A Delsarte–Yudin test of the axes through a cyclic code of length 30 and dimension 13 over GF(2) as a ground state of −r on ℝP²⁹

N = 4096 undirected axes in ℝ³⁰ act as classical particles. Two at an angle θ have the distance r = sin θ. The energy E sums −r over all 8386560 pairs, and E₀ is its minimum. The candidate is the axes through the sequences of length 30 over GF(2) that obey the linear recurrence with characteristic polynomial z¹³ + z¹¹ + z⁸ + z⁶ + z⁵ + 1, with each symbol replaced by ±1 and the whole vector normalized.

Bounds are rounded outwards (lower ones down, upper ones up). Unlike other decimals, differences from a bound (also as percentages) use its printed value, and shares of the slack are rounded so that they add up.

Words that differ in w places have the inner product 1 − (1/15)w. The code is linear, and listing it gives each word's partners as 5 at w = 6, 75 at w = 8, 480 at w = 10, 1360 at w = 12, 2175 at w = 14, 2175 at w = 16, 1360 at w = 18, 480 at w = 20, 75 at w = 22, 5 at w = 24, 1 at w = 30. Opposite points share an axis, so the counts at ± each inner product are added and halved.

With t = cos²θ, a pair has f(t) = −(1 − t)^(1/2). The zonal polynomials of ℝP²⁹ are P₁ = (30t − 1)/29, P₂ = (1088t² − 192t + 3)/899, P₃ = (15504t³ − 6120t² + 510t − 5)/9889, … Decimals are calculated from unrounded values, and then rounded.
t | partners n | f | P₁ | P₂ | P₃
1/225 | 2175 | −0.997775303 | −13/435 | 0.0024117 | −0.00028849
1/25 | 1360 | −0.979795897 | 1/145 | −1837/561875 | 0.00066743
1/9 | 480 | −0.942809042 | 7/87 | −397/72819 | −637/2403027
49/225 | 75 | −0.884433277 | 83/435 | 0.014224 | −0.0024323
9/25 | 5 | −0.8 | 49/145 | 46803/561875 | 0.011002
So E/N = ½ Σ n f = −2012.78227. The candidate's structure factors S_k = 1 + Σ n P_k are S₁ = 0, S₂ = 69632/104625, S₃ = 1.0256, so it's a 1-design. Any configuration's S_k are sums of squares, and for h = Σ c_k P_k,
2E/N = 4096c₀ − h(1) + Σ n (f − h) + Σ_(k≥1) c_k S_k.
A bound needs h ≤ f and c₁, c₂, … ≥ 0.

In an ideal 2-design, the 4095 partners would have Σt = 2033/15, Σt² = 59/5. Radau quadrature puts them at 0 and the root of 2033t − 177, that is at 0, 0.0871, with weights 2538.28, 1556.72. Let h touch f nearby. The divided differences of f at 0, 1/10, 1/10 are
order 0: −1, −0.948683298, −0.948683298
order 1: 0.513167019, 0.527046277
order 2: 0.138792572
Newton's products expand as
t = 1/30 + (29/30) P₁
t(t − 1/10) = −1/4800 + (377/5100) P₁ + (899/1088) P₂
So h = −0.982923348 + 0.506321217 P₁ + 0.114682465 P₂. The slack f − h = t(t − 1/10)² f⁽³⁾(ξ)/6 is nonnegative, like every derivative of f. Hence E₀/N ≥ (4096c₀ − h(1))/2 ≈ (4096 × (−0.982923348) − (−0.361919666))/2, and
−2012.8461 ≤ E₀/N ≤ −2012.7822.

These bounds differ by 0.0639, which is 23% of the 0.275 saved over random positions. Of the slack, 5.0% comes from t = 1/225, 11.2% from t = 1/25, 0.4% from t = 1/9, 14.7% from t = 49/225, 8.9% from t = 9/25 and 59.8% from S₂.

Lower degrees give −2013.34 (degree 1, contacts at 0.033).